Ground-state bootstrap of three planar rotors with ferromagnetic coupling

The angles φⱼ have period 2π, and nⱼ = −i ∂/∂φⱼ has no cut-off. H = n₁² + n₂² + n₃² + V, with
  V = 2 cos 2φ₁ − cos(φ₁ − φ₃) − cos(φ₁ − φ₂) − cos(φ₂ − φ₃).
Bound the ground energy E₀ on both sides.

Bounds are rounded outwards (lower ones down, upper ones up). Gaps and growth factors come from the printed numbers.

The ground state is invariant under (φ₁, φ₂, φ₃) → (−φ₁, −φ₂, −φ₃), (φ₁, φ₂, φ₃) → (φ₁ + π, φ₂ + π, φ₃ + π) and (φ₂, φ₃) → (φ₃, φ₂). For an angle θ, write i[H, θ] = 2κm with [θ, m] = i, and V′ = i[m, V]. The stationarity of m sin tθ is the recursion 2κt⟨m cos tθ m⟩ = ⟨V′ sin tθ⟩ − ½κt³⟨cos tθ⟩. For instance, at t = 1:
  θ = 2φ₁: κ = 4, m = 0.5n₁, V′ = −2 sin 2φ₁ + 0.5 sin(φ₁ − φ₃) + 0.5 sin(φ₁ − φ₂)
    ⟨m cos θ m⟩ = (−4 − 8⟨cos 2φ₁⟩ + ⟨cos(φ₁ + φ₂)⟩ + ⟨cos(φ₁ + φ₃)⟩ + 4⟨cos 4φ₁⟩ − ⟨cos(3φ₁ − φ₃)⟩ − ⟨cos(3φ₁ − φ₂)⟩)/32
  θ = φ₁ − φ₃: κ = 2, m = 0.5n₁ − 0.5n₃, V′ = −2 sin 2φ₁ + sin(φ₁ − φ₃) + 0.5 sin(φ₁ − φ₂) + 0.5 sin(φ₂ − φ₃)
    ⟨m cos θ m⟩ = (2 − 4⟨cos(φ₁ + φ₃)⟩ − 4⟨cos(φ₁ − φ₃)⟩ + ⟨cos(φ₁ − φ₂)⟩ + ⟨cos(φ₂ − φ₃)⟩ + 4⟨cos(3φ₁ − φ₃)⟩ − 2⟨cos(2φ₁ − 2φ₃)⟩ − ⟨cos(2φ₁ − φ₂ − φ₃)⟩ − ⟨cos(φ₁ + φ₂ − 2φ₃)⟩)/16
  θ = φ₂ − φ₃: κ = 2, m = 0.5n₂ − 0.5n₃, V′ = 0.5 sin(φ₁ − φ₃) − 0.5 sin(φ₁ − φ₂) + sin(φ₂ − φ₃)
    ⟨m cos θ m⟩ = (2 + ⟨cos(φ₁ − φ₃)⟩ + ⟨cos(φ₁ − φ₂)⟩ − 4⟨cos(φ₂ − φ₃)⟩ − ⟨cos(φ₁ + φ₂ − 2φ₃)⟩ − ⟨cos(φ₁ − 2φ₂ + φ₃)⟩ − 2⟨cos(2φ₂ − 2φ₃)⟩)/16

For a real periodic F, H is the local energy ε = (H exp F)/exp F plus a positive form in the operators ∂ⱼ − ∂ⱼF. Take
  F = −0.3 cos 2φ₁ + 0.3 cos(φ₁ − φ₃) + 0.3 cos(φ₁ − φ₂) + 0.4 cos(φ₂ − φ₃)
  ∂₁F = 0.6 sin 2φ₁ − 0.3 sin(φ₁ − φ₃) − 0.3 sin(φ₁ − φ₂)
  ∂₂F = 0.3 sin(φ₁ − φ₂) − 0.4 sin(φ₂ − φ₃)
  ∂₃F = 0.3 sin(φ₁ − φ₃) + 0.4 sin(φ₂ − φ₃)
  ε = −0.52 + 0.8 cos 2φ₁ + 0.18 cos(φ₁ + φ₂) + 0.18 cos(φ₁ + φ₃) − 0.52 cos(φ₁ − φ₃) − 0.52 cos(φ₁ − φ₂) − 0.29 cos(φ₂ − φ₃) + 0.18 cos 4φ₁ − 0.18 cos(3φ₁ − φ₃) − 0.18 cos(3φ₁ − φ₂) + 0.09 cos(2φ₁ − 2φ₃) + 0.09 cos(2φ₁ − φ₂ − φ₃) + 0.09 cos(2φ₁ − 2φ₂) + 0.12 cos(φ₁ + φ₂ − 2φ₃) + 0.12 cos(φ₁ − 2φ₂ + φ₃) + 0.16 cos(2φ₂ − 2φ₃)
A sum of squares proves ε ≥ −2.27, so E₀ ≥ −2.27. With more harmonics,
  F = −0.3 cos 2φ₁ − 0.13 cos(φ₁ + φ₂) − 0.12 cos(φ₁ + φ₃) + 0.34 cos(φ₁ − φ₃) + 0.32 cos(φ₁ − φ₂) + 0.31 cos(φ₂ − φ₃) − 0.01 cos 4φ₁ + 0.01 cos(3φ₁ − φ₃)
  ε = −0.5267 + 0.7624 cos 2φ₁ − 0.0308 cos(φ₁ + φ₂) + 0.0055 cos(φ₁ + φ₃) − 0.4732 cos(φ₁ − φ₃) − 0.5434 cos(φ₁ − φ₂) + 0.0826 cos(φ₂ + φ₃) − 0.5044 cos(φ₂ − φ₃) + 0.0176 cos 4φ₁ + 0.0908 cos(3φ₁ + φ₂) + 0.0856 cos(3φ₁ + φ₃) − 0.1088 cos(3φ₁ − φ₃) − 0.2003 cos(3φ₁ − φ₂) + 0.0169 cos(2φ₁ + 2φ₂) + 0.0156 cos(2φ₁ + φ₂ + φ₃) − 0.0538 cos(2φ₁ + φ₂ − φ₃) + 0.0144 cos(2φ₁ + 2φ₃) + 0.118 cos(2φ₁ − 2φ₃) − 0.0384 cos(2φ₁ − φ₂ + φ₃) + 0.1127 cos(2φ₁ − φ₂ − φ₃) + 0.1024 cos(2φ₁ − 2φ₂) − 0.0403 cos(φ₁ + 2φ₂ − φ₃) + 0.1054 cos(φ₁ + φ₂ − 2φ₃) − 0.0372 cos(φ₁ − φ₂ + 2φ₃) + 0.0992 cos(φ₁ − 2φ₂ + φ₃) + 0.0961 cos(2φ₂ − 2φ₃) + 0.024 cos 6φ₁ + 0.0052 cos(5φ₁ + φ₂) + 0.0048 cos(5φ₁ + φ₃) − 0.0316 cos(5φ₁ − φ₃) − 0.0128 cos(5φ₁ − φ₂) − 0.0039 cos(4φ₁ + φ₂ − φ₃) + 0.0136 cos(4φ₁ − 2φ₃) + 0.0096 cos(4φ₁ − φ₂ − φ₃) + 0.0031 cos(3φ₁ + φ₂ − 2φ₃) + 0.0008 cos 8φ₁ − 0.0012 cos(7φ₁ − φ₃) + 0.0005 cos(6φ₁ − 2φ₃)
Now ε ≥ −1.96, so E₀ ≥ −1.96.

At level L, an operator O combines products of up to L of V's exponentials, and of up to L − 1 with one nⱼ. Every state has ⟨O†O⟩ ≥ 0, and the ground state is stationary and has ⟨O†[H, O]⟩ ≥ 0 too. The least and greatest ⟨H⟩ that they allow bound E₀, by exactly checked semidefinite duals. The gap is from the lower bound to the best trial energy, relative to the energy gained from V, −E₀ ≈ 1.45.

L | operators | lower, from ⟨O†O⟩ alone | lower | upper | gap | seconds
1 | 12 | −2.02 | −1.82 | none | 0.26 | 0.08
2 | 62 | −1.527 | −1.472 | 1.49 | 0.015 | 1

Trial states give E₀ ≤ −1.29 (a product state) and E₀ ≤ −1.450 (all |nⱼ| ≤ 9). With constraints left out at level 2:

restriction | lower | distance from the best trial energy grows by
no exponential multiplies an nⱼ | −1.57 | ×5.5
only multiples of one term's angle | −1.495 | ×2.0
⟨O†[H, O]⟩ ≥ 0 only at level 1, stationarity kept | −1.517 | ×3.0
no product of two exponentials | −1.550 | ×4.5
no new operator uses 2φ₁ | −1.61 | ×7.3

The constraints bound other means too. The last two columns are uncertified.

mean of | certified at level 2, with ⟨H⟩ ≤ the trial energy | an optimum of ⟨O†O⟩ ≥ 0 at level 1 | product state
cos(φ₁ − φ₂) | [0.564, 0.639] | 0.64 | 0.60
cos(φ₂ − φ₃) | [0.523, 0.606] | 0.60 | 0.50
cos 2φ₁ | [−0.540, −0.455] | −0.56 | −0.55
n₁² | [0.61, 0.80] | 0.49 | 0.80
n₁n₂ | [−0.109, −0.061] | −0.054 | 0 within 10⁻⁴
n₃² | [0.270, 0.359] | 0.25 | 0.35

The harmonic approximation min V + ½Σω, with min V ≈ −5 and ω ≈ 1.25, 2.45, 4.52, gives −0.89, which is provably too high.